Bound states of a waveguide link with two leads

↑ · · A ·
B C D E F
G H I J ·
· K L · ·
· · ↓ · ·

The lettered columns are 2, 2, 1, 2 and 2 wide, and the rows, from the top, 1, 1, 1 and 1 high. Each arrow continues its row or column to infinity. With hard walls, bound the eigenvalues λₙ of −∇² below the continuum.

Bounds are rounded outwards (lower ones down, upper ones up). Gaps and binding energies come from the printed numbers.

The leads are 1 and 2 wide, so the continuum's edge is π²/4 = 2.467401. Hersch's method gives each shared border its own number p, and adds p∫ψ² over that border to the energy on one side and −p∫ψ² on the other, which changes nothing in total. Each piece then separates into intervals with these Robin coefficients at their ends (∞ at walls), and λ₁ is at least the lowest piece's level. The table gives each interval's two coefficients and its ground state, with rounded constants and coordinates measured within the piece, and adds up the exact levels, each rounded down.

piece | x ends: ground state | y ends: ground state | level ≥
A | (∞, ∞): sin(πx/2) | (−1.3, ∞): sinh(0.978(1−y)) | 2.467 − 0.956 = 1.511
B | (∞, −0.02): sin(0.772x) | (0.15, 0.98): cos(0.954y − 0.16) | 0.596 + 0.911 = 1.507
C | (0.02, 0.09): cos(0.230x − 0.087) | (−0.46, ∞): sin(1.21(1−y)) | 0.052 + 1.455 = 1.507
D | (−0.09, 0.03): cosh(0.253(1−x) + 0.12) | (−0.41, ∞): sin(1.26(1−y)) | −0.064 + 1.575 = 1.511
E | (−0.03, 2.89): sin(0.652(2−x) + 0.22) | (0.15, 1.3): cos(1.04y − 0.14) | 0.424 + 1.080 = 1.504
F | (−2.89, ∞): sinh(2.89(2−x)) | (∞, ∞): sin(πy) | −8.352 + 9.869 = 1.517
G | (∞, −0.87): sinh(0.803x) | (∞, −0.15): sin(1.47y) | −0.645 + 2.158 = 1.513
H | (0.87, 0.24): cos(0.645x − 0.93) | (0.76, 0.46): cos(1.04y − 0.63) | 0.415 + 1.090 = 1.505
I | (−0.24, 0.87): cos(0.589x + 0.39) | (0.93, 0.41): cos(1.08y − 0.71) | 0.346 + 1.158 = 1.504
J | (−0.87, ∞): sinh(0.803(2−x)) | (∞, −0.15): sin(1.47y) | −0.645 + 2.158 = 1.513
K | (∞, 0.24): sin(0.914x) | (∞, −0.76): sin(0.828y) | 0.835 + 0.686 = 1.521
L | (−0.24, ∞): sin(1.40(1−x)) | (2.89, −0.93): sinh(0.667y + 0.24) | 1.963 − 0.446 = 1.517

The lead at B, with p = −0.98, has π²/4 − 0.98² ≥ 1.507 and the lead at L, with p = −2.89, has π² − 2.89² ≥ 1.517. So λ₁ ≥ 1.504.

Cutting off a lead 1.5 widths down with a Robin wall of coefficient κ leaves a tail that costs at least its threshold minus κ². So λₙ is at least the smaller of that and the cut region's n-th level, which finite elements bound by Lehmann–Goerisch. The same functions, with tails that decay at the rate κ, give upper bounds. Binding is the edge minus the upper bound.

n | widest lead's κ | lower | upper | binding/edge | gap/binding
1 | 0.9009 | 1.65545 | 1.65549 | 32.9% | 0.0049%
2 | 0.35 | 2.34471 | 2.34482 | 4.97% | 0.090%

Neumann cuts at the arrows' tails (Robin ones in narrower leads) leave level 3 at or above 2.722, so exactly two levels lie below the edge. The maps give the trial probabilities in percent (uncertified), with the sign of ψ, or ± where both signs matter.

n = 1, with 1% in the leads:
 ·  ·  ·  1  ·
 4 15  6  4 <1
 3 37 14  3  ·
 ·  9  3  ·  ·

n = 2, with 26% in the leads:
  ·   ·   ·  −2   ·
+24  ±4  −4 −14  <1
 +9  ±4  −5  −7   ·
  ·  <1  −1   ·   ·